Six neutrons in the 0h11/2 shell with J = 0 and J = 2 pairing: bounds on the lowest I = 2 level

Six neutrons occupy one j = 11/2 orbit, a finite basis of 12 states, as in the simplest model of ¹²⁶Sn on a ¹²⁰Sn core. In MeV,
H = −n₀ − 0.25 n₂,
where n_J counts the pairs of angular momentum J = 0, 2, …, 10. Bound E, the lowest of the four levels with total spin I = 2.

Bounds are rounded outwards (lower ones down, upper ones up). Gaps and percentages come from the printed numbers.

⟨H⟩ depends only on the mean n_J ≥ 0, so minimizing it under any conditions that every state obeys bounds E from below. There are 6·5/2 = 15 pairs, so E ≥ 15·(−1) = −15. Written as a sum over pairs, I² fixes X = 6 n₂ + 20 n₄ + 42 n₆ + 72 n₈ + 110 n₁₀ at I(I + 1) + 6·4·j(j + 1) = 6 + 858 = 864. These sum rules give −7.146, at n₀ = 393/55 and n₁₀ = 432/55.

The square of the rank-k multipole operator (k = 2, …, 11) can't be negative. Recoupled into pairs, it is G_k = 6 + 2 Σ R_k(J) n_J ≥ 0, with R_k(J) = −12{11/2 11/2 J; 11/2 11/2 k} (a 6j symbol). With v particles unpaired (the seniority), the quasi-spin Casimir gives n₀ = (6 − v)(8 − v)/24. The levels divide into 1 with v = 2, 2 with v = 4 and 1 with v = 6, so n₀ ≤ 1.

Of these 11 inequalities the minimum violates six. Each step imposes the violated one that raises the bound most. Only the closest runners-up are named, and bounds come from the unrounded minima.
1. Imposing n₀ ≤ 1 gives E ≥ −2.625, at n₀ = 1, n₂ = 13/2 and n₁₀ = 15/2. In its place, G₁₁ (which was −8.3) would give −2.984, G₃ (which was −15) would give −3.390 and G₅ (which was −14) would give −3.951.
2. G₃ = 6 − (6006 n₀ + 3198 n₂ − 1058 n₄ − 2730 n₆ + 294 n₈ + 2574 n₁₀)/3003 is −9.35 there. Imposing G₃ ≥ 0 gives E ≥ −1.822, at n₀ = 1, n₂ = 23/7, n₆ ≈ 4.916 and n₁₀ ≈ 5.798. In its place, G₁₁ (which was −3.9) would give −1.823 and G₅ (which was −0.90) would give −2.516.
3. G₅ = 6 − (14586 n₀ − 102 n₂ − 5695 n₄ + 4953 n₆ − 2445 n₈ + 4851 n₁₀)/7293 is −3.15 there. Imposing G₅ ≥ 0 gives E ≥ −1.757, at n₀ = 1, n₂ ≈ 3.03, n₆ ≈ 3.47, n₈ ≈ 3.30 and n₁₀ ≈ 4.20. In its place, G₁₁ (which was −0.22) would give −1.785.
Now all 11 hold. The linear program's multipliers give a certificate, in which no term after the first is negative in this sector. Using Σ n_J = 15,
H = −5778/3289 + (5/69) n₄ + (729/1196) (1 − n₀) + (301/3312) G₃ + (17/828) G₅ + (31/13156) (X − 864) ≥ −5778/3289.
Leaving out one group at a time, the linear program falls to −2.625 without the odd-rank G_k and to −2.356 without seniority, and can spare the even-rank G_k.

Trial states in this sector bound E from above. The one of seniority 2, with n_J ≈ 1.00, 1.86, 2.27, 2.52, 2.81, 4.54, gives E ≤ −1.466. One of greatest G₂, with n_J ≈ 0.97, 1.75, 2.56, 2.50, 2.54, 4.67, gives E ≤ −1.404. The best I = 2 vector in 55 determinants (8 ms), with n_J ≈ 1.00, 1.88, 2.21, 2.53, 2.90, 4.49, gives E ≤ −1.468. The best vector's excess of 0.289 MeV over −1.757 comes from the certificate's terms (multiplier times value in the unrounded state), led by (5/69)·2.21 for n₄ (55%), (301/3312)·0.945 for G₃ (30%) and (17/828)·2.02 for G₅ (14%). The other 1% is rounding and smaller terms.

For O of the form a†a†a† (T1) or a†a†a (T2), the three-body terms of O†O + OO† ≥ 0 cancel, which leaves 28 matrix conditions on the n_J, of size ≤ 6. Step 3 violates 16, above all T2 at rank 5/2. That one implies −65 n₀ − 65 n₂ + 224 n₄ − 8 n₆ + 42 n₈ − 48 n₁₀ ≥ 0, where step 3 has −353, and this cut alone gives −1.664. With all 28, a minimum (uncertified) has n_J ≈ 1.00, 2.21, 1.32, 2.77, 3.67, 4.04.
conditions | E ≥ | gap | time
sum rules | −7.146 | 593% | <1 ms
linear program | −1.757 | 30% | <1 ms
+ T1 | −1.632 | 17% | 10 ms
+ T2 | −1.553 | 8.9% | 30 ms
Gaps to the upper bound are shares of the 0.957 MeV of binding below −0.511, the mean energy of all states. So −1.553 ≤ E ≤ −1.468 MeV, with the lower bound from the T2 row, whose own certificate isn't printed.

Nearby spins have these numbers of levels, two lower bounds and upper bound.
I | levels | linear program | + T1, T2 | E ≤
0 | 3 | −2.39 | −2.26 | −2.25
2 | 4 | −1.76 | −1.56 | −1.46
3 | 3 | −1.32 | −1.06 | −0.70
4 | 6 | −1.73 | −1.53 | −1.32
5 | 3 | −1.28 | −1.03 | −0.73
6 | 7 | −1.68 | −1.49 | −1.24
7 | 4 | −1.23 | −0.99 | −0.72
8 | 6 | −1.61 | −1.43 | −1.20
The ground state lies at or below −2.25. Run on all 17 possible spins, listed or not, the linear program proves that it has I = 0, the least bound among the rest being −1.76 at I = 2.